Weighted cluster bounds for the spinless model with two repulsions on the rectangular lattice at n = 1/2

Spinless fermions move on an infinite two-dimensional lattice. The bond vectors, in the lattice basis, are of three types:
  α (chains): (1,0), with t = 1, V = 2
  β (between chains): (0,1), with t = 0.8, V = 1.6
  γ (farther pairs): (1,1), (1,−1), with t = 0, V = 1
Each site has eight bonds.

  H = Σ_bonds [−t T_ij + V q_i q_j],

with T_ij = c†_i c_j + h.c. and q_i = n_i − ½. There are n = 1/2 fermions per site, and e is the ground-state energy per site. How well do clusters of 2 to 14 sites bound e from below?

Bounds are rounded outwards (lower ones down, upper ones up), and a tiny safety margin can shift even round values. Unless stated otherwise, gaps and percentages come from the printed numbers.

Single bonds. First write H as a sum of two-site operators h.
  α, 1 per cell: h = −T_12 + 2 q_1 q_2. With N = 0 to 2 fermions the lowest levels are 0.5, −1.5 and 0.5.
  β, 1 per cell: h = −0.8 T_12 + 1.6 q_1 q_2. The levels are 0.4, −1.2 and 0.4.
  γ, 2 per cell: h = q_1 q_2. The levels are 0.25, −0.25 and 0.25.
The minima add, so e ≥ −1.5 − 1.2 + 2 × (−0.25) = −3.2000.

Upper bounds come from trial states. Uncorrelated sites, filled at random, have energy 0. A Hartree–Fock state in a doubled cell (densities that differ by up to 0.43 on equivalent sites) gives e ≤ −0.9331. Separate strips holding 17/20 of the bonds, in matrix-product states of bond dimension 120, give e ≤ −0.9345. A gap is the distance from a lower bound to −0.9345, relative to the energy 0.9345 gained over the uncorrelated sites.

Anderson's clusters. Averaging a ground state over the lattice's symmetries keeps its energy and gives equivalent terms equal means. So if a cluster operator h has the same total coefficient, for each type of term, as one cell of H, then e = ⟨h⟩, which is at least the lowest level λ of h over all sectors of particle number. Particle–hole symmetry makes a chemical potential unnecessary. A cluster's means refer to the lowest state of h, or to a mixture if there are several. The table gives the lower bound on e when each total is shared equally, and when the shares are optimized. Sites are named by position, so 10 is the site at (1,0).
row | sites | shape | bonds | largest sector | equal weights | optimized | gap | seconds
(a) | 00 01 10 | triangle | 1α 1β 1γ | 3 | −1.7470 | −1.7470 | 87% | <0.1
(b) | 00 01 10 11 | complete graph | 2α 2β 2γ | 6 | −1.5050 | −1.5050 | 61% | <0.1
(c) | 00 01 10 11 20 | five triangles | 3α 2β 3γ | 10 | −1.3564 | −1.2496 | 34% | <0.1
(d) | 00 01 10 11 20 21 | eight triangles | 4α 3β 4γ | 20 | −1.3163 | −1.2095 | 29% | <0.1
(e) | 00 01 10 11 20 21 30 | nine triangles | 5α 3β 5γ | 35 | −1.2821 | −1.2001 | 28% | 0.2
(f) | 00 01 02 10 11 12 21 | ten triangles | 4α 4β 6γ | 35 | −1.3339 | −1.1665 | 25% | 0.2
(g) | 00 01 10 11 20 21 30 31 | twelve triangles | 6α 4β 6γ | 70 | −1.2543 | −1.2001 | 28% | 0.1
(h) | 00 01 02 10 11 12 20 21 | 13 triangles | 5α 5β 7γ | 70 | −1.3046 | −1.1405 | 22% | 0.5
(i) | 00 01 02 10 11 12 20 21 22 | 16 triangles | 6α 6β 8γ | 126 | −1.2174 | −1.1300 | 21% | 0.2
(j) | 00 01 10 11 20 21 30 31 40 41 | 16 triangles | 8α 5β 8γ | 252 | −1.2257 | −1.2001 | 28% | 0.3
(k) | 00 01 02 10 11 12 20 21 22 31 | 18 triangles | 7α 6β 10γ | 252 | −1.1878 | −1.0924 | 17% | 0.8
(l) | 00 01 02 10 11 12 20 21 22 30 31 32 | 24 triangles | 9α 8β 12γ | 924 | −1.1825 | −1.0798 | 16% | 1
(m) | 00 01 02 10 11 12 20 21 22 30 31 32 40 41 | 29 triangles | 11α 9β 15γ | 3432 | −1.1536 | −1.0517 | 13% | 26
(n) | 00 01 02 03 10 11 12 13 20 21 22 23 31 32 | 30 triangles | 10α 10β 16γ | 3432 | −1.1851 | −1.0672 | 14% | 8
With equal weights (f), (h), (j) and (n) each lose to some smaller cluster. Optimized, (h) with 8 sites beats every equal-weight row. At equal size, optimized (m) beats (n) despite having fewer bonds.

Number the sites as listed, from 1. Row (c) has bonds α 13 24 35, β 12 34, γ 14 23 45. Its optimized weights round to
  h = −0.53 T_13 − 0.33 T_24 − 0.14 T_35 − 0.37 T_12 − 0.43 T_34 + 0.57 q_1 q_3 + 0.47 q_2 q_4 + 0.96 q_3 q_5 + 0.26 q_1 q_2 + 1.34 q_3 q_4 + 0.51 q_1 q_4 + 0.69 q_2 q_3 + 0.8 q_4 q_5.
With 0, 1, 2, … fermions the lowest levels are about 1.40, −0.89, −1.250, −1.250, −0.89, 1.40. The proved minimum gives e ≥ −1.2505. A separate certificate, not shown, has less rounded coefficients, and its own minimum over all particle numbers gives −1.2496.

Row (d) has bonds α 13 24 35 46, β 12 34 56, γ 14 23 36 45. Its optimized weights round to
  h = −(T_13 + T_24 + T_35 + T_46)/4 − 0.4(T_12 + T_56)/2 − 0.4 T_34 + 2(q_1 q_3 + q_2 q_4 + q_3 q_5 + q_4 q_6)/4 + 0.19(q_1 q_2 + q_5 q_6)/2 + 1.41 q_3 q_4 + 2(q_1 q_4 + q_2 q_3 + q_3 q_6 + q_4 q_5)/4.
The levels are about 1.40, −0.79, −1.09, −1.209, −1.09, −0.79, 1.40. The proved minimum gives e ≥ −1.2095.

Row (i) has bonds α 14 25 36 47 58 69, β 12 23 45 56 78 89, γ 15 24 26 35 48 57 59 68. In its certificate, h is the sum over rows of the coefficient times the average of the operators.
operators | equal share | mean at equal shares (uncertified) | optimized coefficient, rounded
T_ij on α bonds, total −1:
  T_14, T_36, T_47, T_69 | 2/3 | 0.68 | −0.16
  T_25, T_58 | 1/3 | 0.68 | −0.84
T_ij on β bonds, total −0.8:
  T_12, T_23, T_78, T_89 | 2/3 | 0.37 | −0.27
  T_45, T_56 | 1/3 | −0.05 | −0.53
q_i q_j on α bonds, total 2:
  q_1 q_4, q_3 q_6, q_4 q_7, q_6 q_9 | 2/3 | −0.15 | 0.34
  q_2 q_5, q_5 q_8 | 1/3 | −0.14 | 1.66
q_i q_j on β bonds, total 1.6:
  q_1 q_2, q_2 q_3, q_7 q_8, q_8 q_9 | 2/3 | −0.05 | 0.32
  q_4 q_5, q_5 q_6 | 1/3 | 0.01 | 1.28
q_i q_j on γ bonds, total 2:
  q_1 q_5, q_3 q_5, q_5 q_7, q_5 q_9 | 1/2 | −0.01 | 1.45
  q_2 q_4, q_2 q_6, q_4 q_8, q_6 q_8 | 1/2 | −0.001 | 0.55
The levels are about 1.40, −1.06, −1.106, −1.129, −1.130, −1.130, −1.129, −1.106, −1.06, 1.40. The proved minimum gives e ≥ −1.1300. Equal weights let ⟨T_12⟩ exceed ⟨T_45⟩ by 0.42, and the optimum brings both to about 0.24.

Reweighting (i) gains 0.0874, or 31% of its gap at equal weights. By the unrounded bounds of separate runs, reweighting only T_ij gives 52% of that gain and only q_i q_j gives 43%.

The gap 0.1955 of (i) splits among the terms of H by the difference of their uncertified means:
term | coefficient per site | mean in the bound | in the best trial state | part of the gap
T_ij on α bonds | −1 | 0.64074 | 0.52167 | 0.1191
T_ij on β bonds | −0.8 | 0.23880 | 0.18002 | 0.0470
q_i q_j on α bonds | 2 | −0.13341 | −0.12491 | 0.0170
q_i q_j on β bonds | 1.6 | −0.02813 | −0.04424 | −0.0258
q_i q_j on γ bonds | 2 | 0.00683 | 0.02584 | 0.0380
These approximate parts add up to 0.1953.

Result: −1.0517 ≤ e ≤ −0.9345, a gap of 13%. The lower bound comes from row (m), by a separate certificate that is not shown.